A one-dimensional mixture of two Bose gases and one Fermi gas with contact repulsion

Spinless particles fill an infinite line, with ħ = 1, total density 1 and pair potentials λc δ(x − x′). We bound the ground-state energy per particle, E, at λ = 0.05, 0.1, 0.5 and 2.

Species | Density | Mass | c with A | c with B | c with C
A (boson) | 0.7 | 1 | 8 | 2 | 0
B (boson) | 0.2 | 1 | 2 | 2 | 2
C (fermion) | 0.1 | 4 | 0 | 2 | –

Bounds on E and e(γ) are rounded outwards (lower ones down, upper ones up). Gaps come from the printed numbers.

A Lieb–Liniger gas of density n, inverse mass μ and coupling g has the energy density μn³e(γ)/2, with γ = g/(μn). Here e rises from γ at weak coupling to π²/3, and is enclosed from its integral equation, at the unrounded γ. The lowest state of any symmetry is bosonic, so this is a lower bound for any set of species that share μ and g. Split H into such pieces, where the μ's of those that hold a species add to at most its 1/mass, and the g's of those that hold a pair to at most its λc. The pieces' energies add to a lower bound. Like fermions never meet, so their coupling counts as ∞.

λ | Piece | n | μ | g | γ | e(γ) ≥ | Energy
0.05 | AB | 0.9 | 0.3 | 0.1 | 0.370 | 0.2835 | 0.03100
0.05 | A | 0.7 | 0.7 | 0.3 | 0.612 | 0.4329 | 0.05197
0.05 | C | 0.1 | 0.25 | ∞ | ∞ | 3.289 | 0.00041
So E ≥ 0.0833. Unused coupling: BC 0.1.
0.1 | AB | 0.9 | 0.32 | 0.2 | 0.694 | 0.4796 | 0.05594
0.1 | A | 0.7 | 0.68 | 0.6 | 1.26 | 0.7604 | 0.08868
0.1 | C | 0.1 | 0.25 | ∞ | ∞ | 3.289 | 0.00041
So E ≥ 0.1450. Unused coupling: BC 0.2.
0.5 | AB | 0.9 | 0.36 | 1 | 3.09 | 1.374 | 0.1803
0.5 | A | 0.7 | 0.64 | 3 | 6.70 | 2.007 | 0.2203
0.5 | C | 0.1 | 0.25 | ∞ | ∞ | 3.289 | 0.0004
So E ≥ 0.401. Unused coupling: BC 1.
2 | AB | 0.9 | 0.6 | 4 | 7.41 | 2.086 | 0.4562
2 | A | 0.7 | 0.4 | 12 | 42.9 | 3.003 | 0.2060
2 | C | 0.1 | 0.25 | ∞ | ∞ | 3.289 | 0.0004
So E ≥ 0.662. Unused coupling: BC 4.

From above, a group of species shares one Lieb–Liniger wavefunction, with μ averaged over its particles and g over its pairs. Groups that overlap are independent, and add the mean field λc n n′ for each two of their species. Separate domains divide the line; n is then the density inside one, and its energy is weighted by its share.

λ | Group | Domain (share) | n | μ | g | γ | e(γ) ≤ | Energy
0.05 | A | 1 (1) | 0.7 | 1 | 0.4 | 0.571 | 0.4091 | 0.07016
0.05 | B | 1 (1) | 0.2 | 1 | 0.1 | 0.500 | 0.3660 | 0.00146
0.05 | C | 1 (1) | 0.1 | 0.25 | ∞ | ∞ | 3.290 | 0.00041
Mean field adds 0.01600, so E ≤ 0.0881.
0.1 | A | 1 (1) | 0.7 | 1 | 0.8 | 1.14 | 0.7072 | 0.12128
0.1 | B | 1 (1) | 0.2 | 1 | 0.2 | 1.00 | 0.6393 | 0.00256
0.1 | C | 1 (1) | 0.1 | 0.25 | ∞ | ∞ | 3.290 | 0.00041
Mean field adds 0.03200, so E ≤ 0.1563.
0.5 | A | 1 (1) | 0.7 | 1 | 4 | 5.71 | 1.879 | 0.3222
0.5 | B | 1 (1) | 0.2 | 1 | 1 | 5.00 | 1.769 | 0.0071
0.5 | C | 1 (1) | 0.1 | 0.25 | ∞ | ∞ | 3.290 | 0.0004
Mean field adds 0.1600, so E ≤ 0.490.
2 | A | 1 (0.82) | 35/41 | 1 | 16 | 18.7 | 2.693 | 0.6869
2 | C | 1 (0.82) | 5/41 | 0.25 | ∞ | ∞ | 3.290 | 0.0006
2 | B | 2 (0.18) | 10/9 | 1 | 4 | 3.60 | 1.499 | 0.1851
So E ≤ 0.873.

Method | λ = 0.05 | λ = 0.1 | λ = 0.5 | λ = 2
E ≥, pieces of one species (0.02 s per λ) | 0.0720 | 0.1242 | 0.329 | 0.489
E ≥, pieces of up to two species (0.04 s) | 0.0833 | 0.1450 | 0.401 | 0.662
E ≥, pieces of up to three species (0.04 s) | 0.0833 | 0.1450 | 0.401 | 0.662
E ≤, all independent | 0.0881 | 0.1563 | 0.490 | 1.130
E ≤, one group | 1.5216 | 1.5216 | 1.522 | 1.522
E ≤, all apart | 0.1334 | 0.2255 | 0.630 | 1.072
E ≤, best grouping | 0.0881 | 0.1563 | 0.490 | 0.873
best gap/upper bound | 5.4% | 7.2% | 18% | 24%